Ground-space overlaps and the gap of an anisotropic spin-½ ladder with an exact ground state

On an infinite chain with the rung singlet |s⟩ and the rung triplets |+⟩, |0⟩, |−⟩, Ω has amplitudes ⋯A(s₁)A(s₂)⋯, where
A(s) = [[3,0], [0,3]]
A(+) = [[0,18], [0,0]]
A(0) = [[2,0], [0,−2]]
A(−) = [[0,0], [−1,0]]
In H = Σhᵢ, each h projects 2 adjacent sites on the kernel of their density matrix in Ω. Bound the bulk gap Δ.

All bounds are rounded outwards (lower ones down, upper ones up). Percentages come from the printed bounds.

The entries of A(s₁)A(s₂) give the 2-site states that occur in Ω:
(1,1): 9|ss⟩ + 6|s0⟩ − 18|+−⟩ + 6|0s⟩ + 4|00⟩
(1,2): 54|s+⟩ + 54|+s⟩ − 36|+0⟩ + 36|0+⟩
(2,1): −3|s−⟩ + 2|0−⟩ − 3|−s⟩ − 2|−0⟩
(2,2): 9|ss⟩ − 6|s0⟩ − 6|0s⟩ + 4|00⟩ − 18|−+⟩
They span 4 of 16 dimensions. Products of length 1 span all 2×2 matrices and 2 sites have exactly 4 zero-energy states. So on any longer stretch those differ only by their end indices, and Ω is the infinite chain's only one.

Lower bounds. Let εₘ be the least nonzero level of m consecutive terms with open ends. Terms more than 1 apart commute, so their products are ≥ 0, and ‖h‖ ≤ 1. Squaring the block and adding its translates, as Knabe did, then gives Δ ≥ (mεₘ − 1)/(m − 1). Gosset and Mozgunov's weights j(m + 1 − j) on the terms give (25/18)(ε₃ − 3/10) at m = 3. A semidefinite program also finds a γ for which H² − γH splits into positive m-term pieces and positive distant products, so Δ ≥ γ.
m | largest matrix | εₘ ≥ | Knabe | Gosset–Mozgunov | unknowns in the program | γ | seconds
2 | 20 | 21/26 | 8/13 | 8/13 | 24 | 0.660 | 0.04
3 | 70 | 0.7562 | 0.6343 | 0.633 | 425 | 0.6800 | 0.3
4 | 252 | 0.7315 | 0.642 | 0.632 | – | not run | 0.1
5 | 924 | 0.7177 | 0.647 | 0.628 | – | not run | 2

The transfer map E(X) = ΣA(s)XA(s)ᵀ is [[13,324], [1,13]] on X₁₁,X₂₂ and 5 on X₁₂ (likewise transposed). From (x + 5)(x − 5)²(x − 31) = 0 its top eigenvalue is λ = 31, with left eigenvector L = diag(1, 18) and right R = diag(18, 1). The next in modulus is 5, so the correlation length is 0.548.

Inner products of n-site ground states are entries of Eⁿ, here block by block:
E²: [[493,8424], [26,493]]; 25
They fix δ = ‖G_XY G_YZ − G_XYZ‖, where G projects on the zero-energy states of adjacent stretches X, Y, Z. Following Fannes, Nachtergaele and Werner, cover the chain by blocks XY of m terms, s = |X| = |Z| sites apart. Each is at least εₘ(1 − G), and those projectors add up to an operator with gap at least 1 − 2δ. Averaging over the s placements gives Δ ≥ (s/m)εₘ(1 − 2δ):
2+1+2 sites: δ ≤ 0.171, Δ ≥ (2/2)·21/26·0.658 ≥ 0.531
2+2+2 sites: δ ≤ 0.0273, Δ ≥ (2/3)·0.7562·0.9454 ≥ 0.476
3+2+3 sites: δ ≤ 0.0262, Δ ≥ (3/4)·0.7315·0.9476 ≥ 0.519
3+3+3 sites: δ ≤ 0.00422, Δ ≥ (3/5)·0.7177·0.99156 ≥ 0.426
Nachtergaele's martingale method instead sorts an excitation by the leftmost site Z at which it leaves the ground space. If YZ has n sites and m terms, X is infinite and δ√n < 1, then Δ ≥ εₘ(1 − δ√n)²/m:
∞+2+1 sites: δ ≤ 0.028, δ√3 ≤ 0.049, Δ ≥ 21/26·0.951²/2 ≥ 0.365
∞+3+1 sites: δ ≤ 0.00453, δ√4 ≤ 0.01, Δ ≥ 0.7562·0.99²/3 ≥ 0.247
∞+4+1 sites: δ ≤ 0.00073, δ√5 ≤ 0.002, Δ ≥ 0.7315·0.998²/4 ≥ 0.182
∞+5+1 sites: δ ≤ 0.000118, δ√6 ≤ 0.001, Δ ≥ 0.7177·0.999²/5 ≥ 0.143

One site has density matrix [[9,0,0,0], [0,9,0,0], [0,0,4,0], [0,0,0,9]]/31. A single mode Σₓe^(ikx)(Oₓ − ⟨O⟩)Ω is orthogonal to Ω, so Δ is at most its energy f/S, where f and S are the Fourier sums over all x of ⟨O₀†HOₓ⟩ and of the connected Cₓ = ⟨O₀†Oₓ⟩. Cₓ and S come from unrounded values. Leaving out each O that repeats a bound:
O | ⟨O⟩ | C₀, C₁, C₂ | f | k | S | Δ ≤
Sᶻ | 0 | 18/31, −324/961, 0.0544 | 0.4735 − 0.4735 cos k | π | 18/13 | 0.684
|s⟩⟨s| | 9/31 | 198/961, 0, 0 | 0.3997 − 0.01238 cos k | 0 | 198/961 | 1.88
|s⟩⟨+| | 0 | 9/31, 81/961, 0.0136 | 0.400 + 0.127 cos k | 0 | 198/403 | 1.08
|s⟩⟨0| | 0 | 4/31, 36/961, −0.00604 | 0.178 + 0.0982 cos k | π/2 | 0.141 | 1.27
|+⟩⟨+| | 9/31 | 198/961, −81/961, 0.0136 | 0.2368 − (117/961) cos k | π | 0.4070 | 0.881
|+⟩⟨−| | 0 | 9/31, 0, 0 | 7029/12493 − (225/12493) cos k | 0 | 9/31 | 756/403
|0⟩⟨s| | 0 | 9/31, 36/961, −0.00604 | 0.498 + (324/3367) cos k | π/3 | 0.332 | 1.65
|0⟩⟨0| | 4/31 | 108/961, 0, 0 | 0.2214 − 0.003338 cos k | 0 | 108/961 | 1.95
Optimizing a plane wave of one tensor that replaces the A's on 1, 2, 3, 4 sites (12, 48, 192, 768 parameters, 4 s) gives Δ ≤ 0.6840, 0.6828, 0.6828, 0.6828 at k = 0.

So 0.6800 ≤ Δ ≤ 0.6828, a width of 0.41% of the upper bound. Overlapping blocks reach 78% of the upper bound, and the martingale method 53%.